Raising a 2-RDM bound without knowing the answer: the valence electrons of CrH₃ with its Cr–H2, Cr–H3 and Cr–H4 bonds stretched to 2.35 Å

CrH₃, trigonal planar at the metal, with its Cr–H2, Cr–H3 and Cr–H4 bonds stretched from 1.65 to 2.35 Å. It lies in the xz plane. We keep 9 electrons in 9 delocalized ROHF/def2-SVP orbitals of the quartet, named by their main parts, and freeze the other 18. Filled in the mean field: 1 = σ(Cr–H2) + σ(Cr–H3) + σ(Cr–H4), 2 = σ(Cr–H3) − σ(Cr–H4), 3 = σ(Cr–H2) − σ(Cr–H3) − σ(Cr–H4). Half filled: 4 = dxy(Cr), 5 = dyz(Cr), 6 = d(Cr). Empty: 7 = σ*(Cr–H3) − σ*(Cr–H4), 8 = σ*(Cr–H3) + σ*(Cr–H4), 9 = s(Cr) − s(H2) − s(H3) − s(H4).

H = Σ h_pq E_pq + ½ Σ (pq|rs)(E_pq E_rs − δ_qr E_ps), where E_pq = a_p†a_q + b_p†b_q, and a and b annihilate up and down electrons. Our bounds are for this finite model, defined by these rounded integrals, with h_pq = h_qp, (pq|rs) = (qp|rs) = (rs|pq) and all others zero. Repulsion integrals under 15 were replaced by their mean field. All energies are in millihartree.
h11 = −2382, h22 = −2539, h33 = −2538, h44 = −4121, h55 = −4121, h66 = −4092, h77 = −3589, h88 = −3589, h99 = −2162, h16 = −122, h19 = −294, h27 = −683, h38 = 683, h69 = −59
(11|11) = 255, (11|22) = 263, (11|33) = 263, (11|44) = 282, (11|55) = 282, (11|66) = 280, (11|77) = 280, (11|88) = 280, (11|99) = 253, (22|22) = 324, (22|33) = 232, (22|44) = 330, (22|55) = 325, (22|66) = 322, (22|77) = 334, (22|88) = 307, (22|99) = 261, (33|33) = 324, (33|44) = 325, (33|55) = 330, (33|66) = 322, (33|77) = 307, (33|88) = 334, (33|99) = 261, (44|44) = 843, (44|55) = 777, (44|66) = 790, (44|77) = 633, (44|88) = 632, (44|99) = 292, (55|55) = 843, (55|66) = 790, (55|77) = 632, (55|88) = 633, (55|99) = 292, (66|66) = 832, (66|77) = 617, (66|88) = 617, (66|99) = 291, (77|77) = 573, (77|88) = 545, (77|99) = 286, (88|88) = 573, (88|99) = 286, (99|99) = 260
(12|12) = 86, (13|13) = 86, (17|17) = 23, (18|18) = 23, (19|19) = 45, (23|23) = 46, (27|27) = 88, (29|29) = 43, (38|38) = 88, (39|39) = 43, (45|45) = 33, (46|46) = 24, (47|47) = 25, (48|48) = 25, (56|56) = 24, (57|57) = 25, (58|58) = 25, (67|67) = 26, (68|68) = 26, (79|79) = 26, (89|89) = 26
(22|13) = −62, (22|18) = −28, (22|38) = −41, (22|39) = 35, (22|89) = 28, (33|13) = 62, (33|18) = 28, (33|27) = 41, (33|39) = −35, (33|89) = −28, (44|16) = 40, (44|19) = 67, (44|27) = 183, (44|38) = −185, (44|69) = 30, (55|16) = 40, (55|19) = 67, (55|27) = 185, (55|38) = −183, (55|69) = 30, (66|16) = 42, (66|19) = 67, (66|27) = 178, (66|38) = −178, (66|69) = 31, (77|13) = −16, (77|16) = 29, (77|19) = 38, (77|27) = 139, (77|38) = −143, (77|69) = 23, (88|13) = 16, (88|16) = 29, (88|19) = 38, (88|27) = 143, (88|38) = −139, (88|69) = 23
(12|17) = −37, (12|23) = −62, (12|28) = −26, (12|29) = −47, (12|37) = 26, (12|78) = 16, (12|79) = 39, (13|18) = 37, (13|27) = 26, (13|38) = 26, (13|39) = −47, (13|89) = −39, (17|23) = 28, (17|29) = 28, (17|79) = −16, (18|39) = −28, (18|89) = −16, (19|27) = 41, (19|38) = −41, (23|28) = 18, (23|29) = 35, (23|37) = −18, (23|79) = −28, (27|38) = −63, (27|39) = −20, (27|89) = −15, (28|29) = 20, (28|79) = −15, (29|37) = −20, (29|79) = −28, (37|79) = 15, (38|39) = −20, (38|89) = −15, (39|89) = 28

We want a good lower bound on the energy E of the lowest quartet, and will compare with a trial state only at the end. The variational 2-RDM (two-electron reduced density matrix) lower bound, or bootstrap, is a semidefinite program. Its unknowns are the one- and two-body moments (expectation values), and it minimizes ⟨H⟩ under conditions that the true state meets. The moments that it finds, the minimizer, need not be those of any state. They can be taken real, and averaged over spin rotations and the changes of orbitals' signs that leave H unchanged. For an open shell, averaging over rotations makes the program smaller but the bound weaker. We start with the sum rules ⟨N⟩ = 9, ⟨E_pq N⟩ = 9⟨E_pq⟩ and ⟨S²⟩ = 15/4, and with ⟨O†O⟩ ≥ 0 for every O that removes two electrons (the P condition), adds two (Q) or moves one (G). At each step we try further conditions, going on to larger ones, up to a limit, if none gains much. We shortlist them by their results, and from that list keep the cheapest that gains at least nine tenths as much as the best.

For orbital 1, say, α1 = a1†a1, β1 = b1†b1, α1′ = 1 − α1, n1 = E11, m1 = 2 − n1, q1 = n1 − 1, S1 is its spin, and s1 projects on single occupation. Numbers are computed in floating point unless they are called proved. Proved bounds are rounded outwards. Unproved energies and gains can be off by 1 in their last digit, as we round them so that they add up. Working uses the printed numbers, an expectation value given without working uses the unrounded moments, and a 0 may be a small number rounded.

Step 1. P, Q and G give −16097.217. We show a few of the moments, rounded, in units of 10⁻⁴.
moment | meaning | minimizer
n7 | electrons in orbital 7 | 7564
n8 | electrons in orbital 8 | 7540
m2 | holes in orbital 2 | 6265
m2n7 | holes in orbital 2 times electrons in orbital 7 | 7683
m3n8 | holes in orbital 3 times electrons in orbital 8 | 7266
m2n8 | holes in orbital 2 times electrons in orbital 8 | 5089
S4·S5 | spin correlation of dxy(Cr) and dyz(Cr) | 2342
S1·S6 | spin correlation of orbital 1 and d(Cr) | −2180
S4·S6 | spin correlation of dxy(Cr) and d(Cr) | 2145
E82E17 | electrons from orbital 2 to orbital 8 and from orbital 7 to orbital 1 | 2566
E83E27 | electrons from orbital 3 to orbital 8 and from orbital 7 to orbital 2 | −2175
E93² | a pair from orbital 3 to orbital 9 | −2156

Erdahl's T1 condition is ⟨O†O + OO†⟩ ≥ 0 for any sum O of products of three annihilators. The three-body terms cancel. T2 is like T1, but for products of a creator followed by two annihilators. The negative eigenvalues of the whole T1 matrix, over spin orbitals, add up to −61819 in those units, with most weight on products of the orbitals 139 (3%), 129 (3%), 178 (3%) and 378 (3%). Those of T2 add up to −233900, led by 9†79 (1%), 9†39 (1%), 9†89 (1%) and 9†69 (1%).

To find the numbered tests, we scan thousands of simple inequalities at the minimizer, and pick a few that it breaks, favouring short ones with a large estimated gain.

(1) X = β6 + β9 − α9 takes integer values, so X(X − 1) ≥ 0.
⟨½X(X − 1)⟩ = ⟨α9 − β6α9 + β6β9 − α9β9⟩ = 1499 − 941 + 140 − 1242 = −544, which is impossible.

(2) The spin of dxy(Cr) can couple to orbital 8 only while that holds one electron, and S4·S8 is −¾ in a singlet and ¼ in a triplet. So S4·S8 ≤ ¼ s8.
⟨¼ s8 − S4·S8⟩ = ¼(5172) − 1837 = −544, which is impossible.

(3) The spin of orbital 9 can't pair fully with orbitals 3, 6, 7 and 8 at once. They have spin j ≤ 2, and its product with a spin ½ is at least −(j + 1)/2. So S9·(S3 + S6 + S7 + S8) ≥ −(3/2) s9.
⟨(3/2) s9 + S3·S9 + S6·S9 + S7·S9 + S8·S9⟩ = (3/2)(513) + 17 + (−1201) + (−305) + (−199) = −918.5, which is impossible.

Braces limit O to some orbitals. Three sets in braces give the orbitals for each of O's three factors. We can ask that a few orbitals have a positive reduced density matrix, with only the electron numbers and spins that the other orbitals can complete. Its higher moments are new unknowns, shared with any other condition on those orbitals.
A condition's cost is its number of Lagrange multipliers: one for an equation or inequality, and r(r + 1)/2 for each spin block with r rows, which makes 10044 for P, Q and G. Its least eigenvalue is that of its matrix at the current minimizer, in the moments' units, with a row for each distinct product of operators. Its gain is the rise in the bound when we add it and solve again. A density matrix has a row for each allowed state. Higher moments are chosen to make the least eigenvalue as large as possible, even where kept conditions share them.
To search for good orbitals for a type of condition, we estimate the gains of many choices, solve with up to three of the most promising, and list the best. Other candidates may just take the orbitals of a numbered test. In all we solve with 14 conditions, and list 10.
condition | cost | least eigenvalue | gain
(3) alone | 1 | – | 1.553
(1) alone | 1 | – | 1.515
density matrix of {4,8} | 15 | −272 | 1.998
density matrix of {6,9} | 15 | −137 | 1.522
(2) for every choice of orbitals | 72 | – | 5.855
density matrix of {4,7,8} | 105 | −115 | 5.534
density matrices of {1,6,9}, {4,7,8}, {4,8,9} and {5,7,8} | 420 | −116 | 11.827
T2 on {4,7,8} | 423 | −1325 | 3.992
T1 on {2,3,5,7,8} | 875 | −952 | 7.360
T1 on {2,3}{7,8}{2,4,5,6,7,9} | 1200 | −868 | 7.935
We keep the density matrices of {1,6,9}, {4,7,8}, {4,8,9} and {5,7,8}, and the bound rises to −16085.390.

Step 2. The unit is now 10⁻³. From here on we mostly pick moments that have changed a lot, or that a test below depends on.
moment | meaning | last minimizer | minimizer
n8 | electrons in orbital 8 | 754 | 688
n9 | electrons in orbital 9 | 300 | 276
S1·S5 | spin correlation of orbital 1 and dyz(Cr) | −43 | −164
S7·S8 | spin correlation of orbital 7 and orbital 8 | −71 | 56
E72E83 | electrons from orbital 2 to orbital 7 and from orbital 3 to orbital 8 | 187 | 231

The negative eigenvalues of T1 add up to −4774, led by 139 (4%), 277 (3%), 129 (3%) and 388 (3%). Those of T2 add up to −17384, led by 9†39 (2%), 8†29 (2%), 9†79 (1%) and 7†39 (1%).

(4) W = 2 S6·S9 + S7·S9 vanishes unless orbital 9 has an unpaired electron. If only orbital 6 has one too, W ≥ −3/2, and if only 7 has, W ≥ −¾. If both have, W is ¾ in the quartet and −¾ ± ½√3 in the doublets. So, rounding down, W ≥ −(13/8) s9.
⟨(13/8) s9 + 2 S6·S9 + S7·S9⟩ = (13/8)(52) + 2(−36) + (−43) = −30.5, which is impossible.

(5) This tests the amplitude for moving two electrons from orbitals 2 and 7 to orbitals 3 and 8 with the T2 operators u = a6†a3a8, v = a6†a2a7 and w = b6†a3b8, writing (u,v) for ⟨u†v + vu†⟩.
(u,u) = ⟨α3α6′α8 + α3′α6α8′⟩ = ⟨α8 + α3′α6 − α3′α8 − α6α8⟩ = 344 + 131 − 214 − 214 = 47
(v,v) = ⟨α2α6′α7 + α2′α6α7′⟩ = ⟨α7 + α2′α6 − α2′α7 − α6α7⟩ = 349 + 140 − 213 − 212 = 64
(w,w) = ⟨α3β6′β8 + α3′β6β8′⟩ = ⟨β8 + α3′β6 − α3′β8 − β6β8⟩ = 344 + 105 − 110 − 214 = 125
(u,v) = ⟨a3†a8†a7a2⟩ = 60
(u,w) = ⟨a6†b8†b6a8⟩ = −87
(v,w) = 0
For O = 3u − 2v + 2w, (O,O) = 9(47) + 4(64) + 4(125) − 12(60) + 12(−87) − 8(0) = −585, which is impossible.

We solve with 13 conditions, and list 9.
condition | cost | least eigenvalue | gain
(5) alone | 1 | – | 0.742
density matrix of {6,7,9} | 105 | −1.9 | 0.719
density matrix of {3,8,9} | 105 | −4.0 | 2.262
T1 on {1,3,8,9} | 220 | −73 | 3.240
density matrices of {1,4,6}, {3,7,9} and {3,8,9} | 315 | −4.0 | 4.254
T2 on {3,8,9} | 423 | −26 | 0.842
(4) for every choice of orbitals | 504 | – | 0.369
T1 on {2,3}{7,8}{2,4,5,6,7,9} | 1200 | −72 | 3.519
T1 on {1,2,3}{1,7,8}{2,3,7,8,9} | 1602 | −95 | 13.303
We keep T1 on {1,2,3}{1,7,8}{2,3,7,8,9}, and the bound rises to −16072.087.

Step 3.
moment | meaning | last minimizer | minimizer
m1 | holes in orbital 1 | 414 | 323
S1·S4 | spin correlation of orbital 1 and dxy(Cr) | −140 | −181
S2·S4 | spin correlation of orbital 2 and dxy(Cr) | −2 | 61
S7·S8 | spin correlation of orbital 7 and orbital 8 | 56 | 0
E83² | a pair from orbital 3 to orbital 8 | −104 | −143

The negative eigenvalues of T1 add up to −3057, led by 239 (4%), 139 (4%), 129 (3%) and 247 (3%). Those of T2 add up to −12378, led by 9†79 (2%), 9†39 (1%), 9†89 (1%) and 9†78 (1%).

(6) While orbital 1 holds one electron, the other orbitals have spin 1 or 2, to make 3/2 in all. Then S1·S = ½(S² + S1² − (S − S1)²) is 5/4 or −¾. So S1·S ≥ −¾ s1.
⟨S1·S⟩ = ⟨¾ s1 + S1·S2 + S1·S3 + S1·S4 + S1·S5 + S1·S6 + S1·S7 + S1·S8 + S1·S9⟩ = ¾(266) + (−14) + (−13) + (−181) + (−188) + (−163) + (−47) + (−44) + (−5) = −455.5
⟨¾ s1 + S1·S⟩ = ¾(266) + (−455.5) = −256, which is impossible.

We solve with 8 conditions, and list 6.
condition | cost | least eigenvalue | gain
(6) alone | 1 | – | 0.216
(6) for every choice of orbitals | 9 | – | 0.271
T1 on {1,4,5,6} | 220 | −35 | 1.879
density matrices of {1,4,6}, {3,7,9} and {3,8,9} | 315 | −3.1 | 2.143
T2 on {3,8,9} | 423 | −21 | 0.496
density matrices of {1,3,8,9} and {3,6,8,9} | 1886 | −1.5 | 10.043
We keep the density matrices of {1,3,8,9} and {3,6,8,9}, and the bound rises to −16062.044.

Step 4.
moment | meaning | last minimizer | minimizer
q6n7 | excess electrons in d(Cr) times electrons in orbital 7 | 9 | 31
S1·S4 | spin correlation of orbital 1 and dxy(Cr) | −181 | −116
S5·S9 | spin correlation of dyz(Cr) and orbital 9 | −34 | −108
E76² | a pair from d(Cr) to orbital 7 | −46 | −51
E82E73 | electrons from orbital 2 to orbital 8 and from orbital 3 to orbital 7 | −208 | −242

The negative eigenvalues of T1 add up to −2695, led by 247 (5%), 239 (4%), 178 (3%) and 246 (3%). Those of T2 add up to −10093, led by 9†59 (2%), 7†29 (1%), 9†79 (1%) and 9†29 (1%).

(7) An orbital that is empty or doubly occupied acts as a spin ½ (Anderson's pseudospin), which adding a pair flips. W = ¼[(n6 − 1)(n7 − 1) − (E67² + E76²)] is a product of the pseudospins of d(Cr) and orbital 7. It is ¼ or −¾ if neither is singly occupied, and otherwise 0. So W ≤ ¼(1 − s6).
⟨¼(1 − s6) − W⟩ = ⟨¼ + ¼ q6 − ¼ s6 − ¼ q6n7 + ½ E76²⟩ = 250 + ¼(−23) − ¼(925) − ¼(31) + ½(−51) = −20.25, which is impossible.

T2′ extends T2 by letting each of its two squares add its own single annihilators, on any of the same orbitals, to O.
We solve with 14 conditions, and list 9.
condition | cost | least eigenvalue | gain
(7) alone | 1 | – | 0.370
density matrix of {6,7} | 15 | −10 | 0.499
density matrices of {1,4,6}, {3,7,9} and {3,8,9} | 315 | −2.3 | 1.183
density matrices of {2,6,7}, {4,5,7}, {4,6,7} and {6,7,9} | 420 | −3.8 | 1.616
T2 on {2,6,7,8} | 2380 | −34 | 0.616
T1 on {1,7,9}{2,3,7,8}{2,6,7,9} | 2656 | −36 | 4.781
T1 on {1,2,3,7}{1,7,8,9}{1,2,6,7,8,9} | 4656 | −42 | 9.446
T1 on {1,2,3,6,7,8,9} | 6958 | −54 | 12.914
T2′ on {6,7,9}†{6,7,9}{1,2,3,6,7,8} | 7140 | −57 | 2.122
We keep T1 on {1,2,3,6,7,8,9}, and the bound rises to −16049.130.

Step 5.
moment | meaning | last minimizer | minimizer
s5 | dyz(Cr) singly occupied | 942 | 925
m2q4 | holes in orbital 2 times excess electrons in dxy(Cr) | 52 | 75
S2·S4 | spin correlation of orbital 2 and dxy(Cr) | 80 | −50
S5·S9 | spin correlation of dyz(Cr) and orbital 9 | −108 | 3
E83E27 | electrons from orbital 3 to orbital 8 and from orbital 7 to orbital 2 | −201 | −153

The negative eigenvalues of T1 add up to −1290, led by 146 (5%), 244 (4%), 156 (4%) and 145 (4%). Those of T2 add up to −5132, led by 1†15 (2%), 1†14 (2%), 1†16 (2%) and 7†47 (1%).

(8) X = α4 + β4 − α2′ takes integer values, so X(X − 1) ≥ 0.
⟨½X(X − 1)⟩ = ⟨α2′ − α2′α4 − α2′β4 + α4β4⟩ = 271 − 171 − 138 + 15 = −23, which is impossible.

(9) The spin of dxy(Cr) can couple to dyz(Cr) only while that holds one electron. So S4·S5 ≤ ¼ s5.
⟨¼ s5 − S4·S5⟩ = ¼(925) − 239 = −7.75, which is impossible.

Doublet or quartet limits O to that spin.
We solve with 17 conditions, and list 12. From a long list like this one we also drop some at random, but never the best of all.
condition | cost | least eigenvalue | gain
(8) alone | 1 | – | 0.148
(9) for every choice of orbitals | 72 | – | 0.250
(8) for every choice of orbitals | 72 | – | 0.148
T1 on {1,4,5,7}{4,5,6,7}{4,5,6,7} | 721 | −45 | 3.045
density matrix of {1,4,5,6} | 943 | −1.1 | 4.120
T1 on {1,6,7}{2,4,5,6,7}{2,4,5,6,7} | 1843 | −45 | 3.161
T2 on {4,5,7,8} | 2380 | −16 | 0.523
T1 on {1,2,3,7}{1,7,8,9}{1,2,6,7,8,9} | 4656 | 0 | 0.000
quartet T2 on {1,2,3,6,7,8,9} | 10878 | −19 | 1.610
T1 on {1,2,3,4,5,6,7,9} | 15792 | −47 | 3.775
all of T1 | 32490 | −50 | 5.334
T2′ on {4,5,6,7,8,9}†{1,2,4,5,6,7,8}{1,2,4,5,6,7,8} | 56206 | −49 | 4.178
The last addition has cut the gain of T1 on {1,2,3,7}{1,7,8,9}{1,2,6,7,8,9} from 9.446 to 0.000. We keep all of T1, and the bound rises to −16043.796.

We stop here, as the conditions' gains have become small next to their total so far.

How much is still missing? The bound has risen by 53.421, while the sum of T2's negative eigenvalues, in units of 10⁻³, has gone from −23390 to −1818. But that sum can't see what T2 itself misses, so a small one doesn't mean a small gap. To know, we need an upper bound.
A configuration lists the number of electrons in each orbital. The upper bound comes from a trial state, here the lowest quartet eigenvector, at −16001.458. Its main configurations, with their weights rounded down, are 222111000 63.8%, 211111110 9.5%, 221111010 4.7%, 220111020 3.4%, 202111200 2.9%, 212111100 2.7%. So the gap was 95.759 and is now 42.338, with 56% of it closed.

These five additions cost 43356. Leaving out each addition in turn would lose 1.307, 0.000, 3.971, 0.000 and 5.334. So T1 on {1,2,3,6,7,8,9}, for one, could now be dropped. For comparison, P, Q and G would leave 47.945 with all of T1 at a cost of 32490, or 22.835 with all of T2′ at a cost of 332028.

For the member of the multiplet with Sz = S, which S₊ annihilates, instead of the average over rotations, P, Q and G alone would cost 29151 and leave an energy gap of 47.557.

For the conditions that we kept, the Lagrange multipliers write H as a constant plus terms with nonnegative expectation values (a sum-of-squares certificate, too long to print). Rounding them and the trial state, checking in exact arithmetic and rounding the result outwards proves −16043.797 ≤ E ≤ −16001.458.
Evaluating the certificate in the trial state shows where the remaining gap is, rounded so as to add up: 0.831 in P, 4.004 in Q, 14.715 in G, 1.945 in the density matrices of {1,6,9}, {4,7,8}, {4,8,9} and {5,7,8}, 4.180 in the density matrices of {1,3,8,9} and {3,6,8,9}, 1.990 in T1 on {1,2,3,6,7,8,9} and 14.673 in all of T1. The other condition has under 0.001.